Handy–Bessis bounds for the potential 0.5/r + 0.5r² + 2r³ + 0.1r⁴ (three dimensions, ℓ = 0)

A particle in three dimensions has H = p² + V(r), with V = 0.5/r + 0.5r² + 2r³ + 0.1r⁴ and ħ = 2m = 1. Its angular momentum is ℓ = 0. Bound the lowest level of this sector, E₀.

Bounds, including derived ones, are rounded outwards (lower ones down, upper ones up). Widths come from the printed numbers.

The reduced radial function u obeys −u″ + Uu = Eu, with U = V, and vanishes at the origin like r. The lowest state has no node, so μₜ = ∫rᵗ Gu dr, with G = r, are the moments of a positive measure. For a test function Gh, (H − E)Gh = GR with
  R = −h″ − 2r⁻¹h′ + (0.1r⁴ + 2r³ + 0.5r² + 0.5r⁻¹ − E)h.
At E = E₀, ∫GRu dr = 0. Taking h = rᵗ gives
  0.1μₜ₊₄ + 2μₜ₊₃ + 0.5μₜ₊₂ − Eμₜ + 0.5μₜ₋₁ − t(t + 1)μₜ₋₂ = 0
With μ₀ = 1, in terms of E, μ₁, μ₋₁, μ₂ and μ₃,
  μ₄ = 10E − 5μ₋₁ − 5μ₂ − 20μ₃
  μ₅ = −5 − 200E + 10Eμ₁ + 120μ₋₁ + 100μ₂ + 395μ₃
  μ₆ = 160 + 3950E − 5μ₁ − 200Eμ₁ − 2375μ₋₁ − 1975μ₂ + 10Eμ₂ − 7800μ₃
  μ₇ = −3175 − 78000E + 220μ₁ + 3950Eμ₁ + 46900μ₋₁ + 38995μ₂ − 200Eμ₂ + 154025μ₃ + 10Eμ₃

Their Hankel matrix must be positive, also when weighted by r⁻¹. For instance,
  μ₂μ₄ − μ₃² = 10Eμ₂ − 5μ₂² − 20μ₂μ₃ − 5μ₂μ₋₁ − μ₃² ≥ 0
  μ₃μ₅ − μ₄² = −100E² + 100Eμ₂ − 5μ₃ + 200Eμ₃ + 100Eμ₋₁ + 10Eμ₁μ₃ − 25μ₂² − 100μ₂μ₃ − 50μ₂μ₋₁ − 5μ₃² − 80μ₃μ₋₁ − 25μ₋₁² ≥ 0
Where that fails, some h has R > 0, which the integral above forbids at E₀. At E = 4,
  h = r² − 4r + 4.3
  h′ = 2r − 4
  h″ = 2
  R = 0.1r⁶ + 1.6r⁵ − 7.07r⁴ + 6.6r³ − 1.85r² + 16.5r − 25.2 + 10.15r⁻¹
R is positive for r > 0, with minimum 0.53 at r ≈ 0.823. As h > 0 too, the local energy E + R/h exceeds E, and E₀ > 4 (Barta).
At E = 6.4,
  h = r⁴ − 5.7r³ + 10.4r² − 4.6r − 2.66
  h′ = 4r³ − 17.1r² + 20.8r − 4.6
  h″ = 12r² − 34.2r + 20.8
  R = 0.1r⁸ + 1.43r⁷ − 9.86r⁶ + 17.49r⁵ − 10.666r⁴ + 29.36r³ − 90.74r² + 103.04r − 47.676 + 7.87r⁻¹
R is positive for r > 0, with minimum 0.11 at r ≈ 1.22. Here h changes sign at r ≈ 1.79. Kept only where h < 0, so that hR < 0, the test function is a trial state of energy below E, so E₀ < 6.4.
The table has the best bounds found as more moments are used, each with an exactly checked h. Diagonalization guides the search for E. The interval's width is relative to the first excitation energy in this sector, E₁ − E₀ ≈ 8.62.

moments up to | matrix size | E₀ | width | seconds
r⁴ | 3 | ≥ 1.3 | — | 0.02
r⁶ | 4 | ≥ 4.5 | — | 0.03
r⁸ | 5 | [4.7, 6.22] | 0.18 | 0.04
r¹⁰ | 6 | [5.72, 6.21] | 0.057 | 0.04
r¹² | 7 | [5.75, 5.839] | 0.010 | 0.05
r¹⁴ | 8 | [5.805, 5.821] | 0.0019 | 0.07
r¹⁶ | 9 | [5.8109, 5.8132] | 2.7×10⁻⁴ | 0.09
r²⁰ | 11 | [5.812011, 5.81209] | 9.2×10⁻⁶ | 0.1
r²⁴ | 13 | [5.81202388, 5.8120260] | 2.5×10⁻⁷ | 0.2

With moments up to r¹⁰: without the matrix weighted by r⁻¹, only E₀ ≥ 4.5 is found. Any positive factor may multiply both the measure and the test function, which changes the recursion. With moments up to r¹⁰, and factors scaled to the diagonalized state's size:

factor | E₀ | width
exp(−0.7r) | [5.69, 5.98] | 0.034
exp(−2r) | [5.68, 5.90] | 0.026
exp(−5r) | [5.51, 5.90] | 0.045
exp(−0.4r²) | [5.770, 5.842] | 0.0084
exp(−r²) | [5.8112, 5.819] | 9.0×10⁻⁴
exp(−2r²) | [−12.5, 5.97] | 2.1

With the factor exp(−r²),
  R = −h″ + (4r − 2r⁻¹)h′ + (0.1r⁴ + 2r³ − 3.5r² + 6 + 0.5r⁻¹ − E)h
  0.1μₜ₊₄ + 2μₜ₊₃ − 3.5μₜ₊₂ + [2(2t + 3) − E]μₜ + 0.5μₜ₋₁ − t(t + 1)μₜ₋₂ = 0
At E = 5.7,
  h = r⁴ − 7r³ + 10r² + 5r + 33
  h′ = 4r³ − 21r² + 20r + 5
  h″ = 12r² − 42r + 20
  R = 0.1r⁸ + 1.3r⁷ − 16.5r⁶ + 45r⁵ − 5.4r⁴ − 37.1r³ − 56r² + 110.5r − 47.6 + 6.5r⁻¹
R is positive for r > 0, with minimum 0.66 at r ≈ 1.05. Also h > 0, so E₀ > 5.7.
At E = 5.85,
  h = r⁴ − 1.4r² − 4.6r − 17
  h′ = 4r³ − 2.8r − 4.6
  h″ = 12r² − 2.8
  R = 0.1r⁸ + 2r⁷ − 3.64r⁶ − 3.26r⁵ + 10.15r⁴ − 17.4r³ + 28.09r² − 19.79r + 3.55 + 0.7r⁻¹
R is positive for r > 0, with minimum 0.11 at r ≈ 0.661. Here h changes sign at r ≈ 2.46, so E₀ < 5.85.

moments up to | E₀ with this factor | width | seconds
r⁴ | ≥ 5.0 | — | 0.02
r⁶ | [5.53, 6.4] | 0.10 | 0.03
r⁸ | [5.73, 5.836] | 0.012 | 0.04
r¹⁰ | [5.8112, 5.819] | 9.0×10⁻⁴ | 0.05
r¹² | [5.8113, 5.81210] | 9.3×10⁻⁵ | 0.06
r¹⁴ | [5.812003, 5.812051] | 5.6×10⁻⁶ | 0.07
r¹⁶ | [5.8120230, 5.8120269] | 4.5×10⁻⁷ | 0.1
r²⁰ | [5.81202430, 5.81202434] | 4.6×10⁻⁹ | 0.1

Perturbation theory about the Coulomb potential −4/r, whose lowest state is r exp(−2r), multiplies that state by 1 + h₁ + h₂ + …, with
  h₁ = (7200r − 1275r² − 850r³ − 430r⁴ − 16r⁵)/3200
Its partial sums, of the terms as rounded, compare with the best bounds on E₀ as follows.

order | energy term | sum | (sum − nearer bound)/(E₁ − E₀)
0 and 1 | 473/64 ≈ 7.39 | 7.39 | 0.18
2 | ≈ −5.16 | 2.23 | −0.42
3 | ≈ 69.94 | 72.17 | 7.7
4 | ≈ −2975.46 | −2903.29 | −340

Let E* be the lowest level for ℓ = 1. With test functions r² exp(−r²) h,
  R = −h″ + (4r − 4r⁻¹)h′ + (0.1r⁴ + 2r³ − 3.5r² + 10 + 0.5r⁻¹ − E)h
  0.1μₜ₊₄ + 2μₜ₊₃ − 3.5μₜ₊₂ + [2(2t + 5) − E]μₜ + 0.5μₜ₋₁ − t(t + 3)μₜ₋₂ = 0
  μ₄ = −100 + 10E − 5μ₋₁ + 35μ₂ − 20μ₃
  μ₅ = 1995 − 200E − 140μ₁ + 10Eμ₁ + 140μ₋₁ − 700μ₂ + 435μ₃
  μ₆ = −43300 + 4350E + 2795μ₁ − 200Eμ₁ − 2975μ₋₁ + 15045μ₂ + 10Eμ₂ − 9400μ₃
At E = 9,
  h = r² + 20r + 200
  h′ = 2r + 20
  h″ = 2
  R = 0.1r⁶ + 4r⁵ + 56.5r⁴ + 330r³ − 691r² + 100.5r + 200 + 20r⁻¹
R is positive for r > 0, with minimum 19 at r ≈ 1.04. Also h > 0, so E* > 9.
At E = 10,
  h = r² − 2r − 2
  h′ = 2r − 2
  h″ = 2
  R = 0.1r⁶ + 1.8r⁵ − 7.7r⁴ + 3r³ + 15r² − 7.5r − 11 + 7r⁻¹
R is positive for r > 0, with minimum 0.34 at r ≈ 0.818. Here h changes sign at r ≈ 2.73, so E* < 10.
Moments up to r²⁰ put E* in [9.52615317, 9.52615321], and E* − E₀ in [3.71412883, 3.71412891].